Counting the levels of the Debye-screened Cornell potential for charmonium

In the continuum in three dimensions, H = −0.625∇² + V(r), in GeV and GeV⁻¹, for two quarks of mass 1.6, with V(r) = −0.5e^(−0.1r)/r + 2(1 − e^(−0.1r)). For E = 1.7, 1.5 and 1.2, limit the number N(ℓ) of levels below E with angular momentum ℓ, and the total Σ(2ℓ + 1)N(ℓ).

Limits and their constants are rounded outwards to the digits shown (lower ones down, upper ones up), before being turned into whole counts. The tables' limits and the percentages come from the printed numbers.

In t = ln r, N(ℓ) counts the levels of −d²/dt² − q below −λ², where λ = ℓ + ½ and q = r²(E − V)/0.625. At E = 1.7, q = 0.8r(1 + 4r)e^(−0.1r) − 0.48r², which peaks at r ≈ 11 and vanishes at 19.1. As q ≤ 73.74 ≤ 9.5², only ℓ ≤ 8 can count (Hardy). Each nodal interval needs its own share of ∫q₊^p dt, where q₊ = max(q, 0) (Bargmann for p = 1, otherwise Glaser–Martin–Grosse–Thirring):
∫q₊ dt ≈ 101.37, times 1/2, gives N ≤ 50.69/λ
∫q₊² dt ≈ 5124.8, times 3/16, gives N ≤ 960.9/λ³
∫q₊⁴ dt ≈ 1.9477×10⁷, times 945/8192, gives N ≤ 2247000/λ⁷
∫√q₊ dt ≈ 18.224, times 2/π, gives N ≤ 11.61, as V is monotonic (Calogero–Cohn)
Solvable wells in t, with y ∝ r^b, give both limits. Morse's c + A(2y − y²) has ⌈(√A − √(λ² − c))/|b| − ½⌉ levels. Pöschl and Teller's c + Ay/(1 + y)² has ⌈(√(A + b²/4) − 2√(λ² − c))/b − ½⌉ levels. A negative count means none. Interval arithmetic proves:
(a) Aimed at ℓ = 6, y = (r/11)^(5/4) allows q ≥ −15.32 + 89(2y − y²), so N ≥ ⌈7.047 − 4√(λ² + 15.32)/5⌉.
(b) Aimed at ℓ = 0, y = (r/11)^(3/2) allows q ≥ −1.31 + 75(2y − y²), so N ≥ ⌈5.273 − 2√(λ² + 1.31)/3⌉.
(c) Aimed at ℓ = 6, y = (r/10)⁴ allows q ≤ 26.74 + 224y/(1 + y)², so N ≤ ⌈3.275 − √(λ² − 26.74)/2⌉ for λ² > 26.74.
(d) Aimed at ℓ = 0, y = r/13 allows q ≤ 77(2y − y²), so N ≤ ⌈8.275 − λ⌉.
The table has the three integral limits that depend on λ, which are to be rounded down, and the lettered ones, which are to be rounded up. Then come the range that all the limits prove, Calogero and Cohn's included, and the true N from a validated node count.
ℓ | p=1 | p=2 | p=4 | (a) | (b) | (c) | (d) | proved | N
0 | 101.4 | 7690 | 288000000 | 3.89 | 4.44 | none | 7.78 | 5–8 | 5
1 | 33.8 | 285 | 132000 | 3.69 | 4.01 | none | 6.78 | 5–7 | 5
2 | 20.3 | 61.5 | 3690 | 3.33 | 3.43 | none | 5.78 | 4–6 | 4
3 | 14.5 | 22.5 | 350 | 2.84 | 2.81 | none | 4.78 | 3–5 | 4
4 | 11.3 | 10.6 | 60.2 | 2.27 | 2.17 | none | 3.78 | 3–4 | 3
5 | 9.22 | 5.78 | 14.8 | 1.64 | 1.52 | 2.34 | 2.78 | 2–3 | 2
6 | 7.80 | 3.50 | 4.59 | 0.97 | 0.87 | 1.31 | 1.78 | 1–2 | 2
7 | 6.76 | 2.28 | 1.69 | 0.27 | 0.21 | 0.56 | 0.78 | 1 | 1
8 | 5.97 | 1.57 | 0.71 | −0.44 | −0.45 | −0.09 | −0.22 | 0 | 0
The total, 158, is bracketed by 5 + 15 + 20 + 21 + 27 + 22 + 13 + 15 = 138 and 8 + 21 + 30 + 35 + 36 + 33 + 26 + 15 = 204. For ℓ ≤ 8, Bargmann alone allows 862, and all the integrals 375. Numerically, as λ rises from ½, N drops at λ ≈ 1.95, 3.54, 5.05, 6.51 and 7.91. These have Σλ ≈ 24.96 and Σλ³ ≈ 951.4, which are 49% and 99% of their Lieb–Thirring limits, 50.69 and 960.9.

At E = 1.5, q = 0.8r(1 + 4r)e^(−0.1r) − 0.8r², which peaks at r ≈ 8.4 and vanishes at 14.0. As q ≤ 43.94 ≤ 7.5², only ℓ ≤ 6 can count. The integrals are about 58.242, 1736.9, 2330900 and 13.812, so N ≤ 29.13/λ, 325.7/λ³, 268900/λ⁷ and 8.80.
(a) Aimed at ℓ = 4, y = (r/8.4)^(5/4) allows q ≥ −10.77 + 54(2y − y²), so N ≥ ⌈5.378 − 4√(λ² + 10.77)/5⌉.
(b) Aimed at ℓ = 0, y = (r/8.4)^(3/2) allows q ≥ −0.68 + 42(2y − y²), so N ≥ ⌈3.820 − 2√(λ² + 0.68)/3⌉.
(c) Aimed at ℓ = 4, y = (r/7.6)⁴ allows q ≤ 14.59 + 140y/(1 + y)², so N ≤ ⌈2.500 − √(λ² − 14.59)/2⌉ for λ² > 14.59.
(d) Aimed at ℓ = 0, y = r/8.4 allows q ≤ 44(2y − y²), so N ≤ ⌈6.134 − λ⌉.
ℓ | p=1 | p=2 | p=4 | (a) | (b) | (c) | (d) | proved | N
0 | 58.3 | 2610 | 34500000 | 2.72 | 3.17 | none | 5.64 | 4–6 | 4
1 | 19.5 | 96.6 | 15800 | 2.49 | 2.67 | none | 4.64 | 3–5 | 3
2 | 11.7 | 20.9 | 441 | 2.07 | 2.06 | none | 3.64 | 3–4 | 3
3 | 8.33 | 7.60 | 41.8 | 1.53 | 1.42 | none | 2.64 | 2–3 | 2
4 | 6.48 | 3.58 | 7.20 | 0.92 | 0.77 | 1.32 | 1.64 | 1–2 | 1
5 | 5.30 | 1.96 | 1.77 | 0.25 | 0.11 | 0.53 | 0.64 | 1 | 1
6 | 4.49 | 1.19 | 0.55 | −0.45 | −0.55 | −0.12 | −0.36 | 0 | 0
The total, 62, is bracketed by 4 + 9 + 15 + 14 + 9 + 11 = 62 and 6 + 15 + 20 + 21 + 18 + 11 = 91.

At E = 1.2, q = 0.8r(1 + 4r)e^(−0.1r) − 1.28r², which peaks at r ≈ 5.8 and vanishes at 9.42. As q ≤ 19.82 ≤ 4.5², only ℓ ≤ 3 can count. The integrals are about 25.823, 342.84, 92995 and 9.3306, so N ≤ 12.92/λ, 64.29/λ³, 10730/λ⁷ and 5.95.
(a) Aimed at ℓ = 0, y = (r/5.8)^(3/2) allows q ≥ −0.15 + 18(2y − y²), so N ≥ ⌈2.328 − 2√(λ² + 0.15)/3⌉.
(b) Aimed at ℓ = 2, y = (r/5.1)³ allows q ≤ 2.68 + 76y/(1 + y)², so N ≤ ⌈2.449 − 2√(λ² − 2.68)/3⌉ for λ² > 2.68.
(c) Aimed at ℓ = 0, y = r/5.8 allows q ≤ 20(2y − y²), so N ≤ ⌈3.973 − λ⌉.
ℓ | p=1 | p=2 | p=4 | (a) | (b) | (c) | proved | N
0 | 25.9 | 515 | 1380000 | 1.90 | none | 3.48 | 2–4 | 3
1 | 8.62 | 19.1 | 629 | 1.29 | none | 2.48 | 2–3 | 2
2 | 5.17 | 4.12 | 17.6 | 0.64 | 1.19 | 1.48 | 1–2 | 1
3 | 3.70 | 1.50 | 1.67 | −0.02 | 0.39 | 0.48 | 0–1 | 1
The total, 21, is bracketed by 2 + 6 + 5 = 13 and 4 + 9 + 10 + 7 = 30.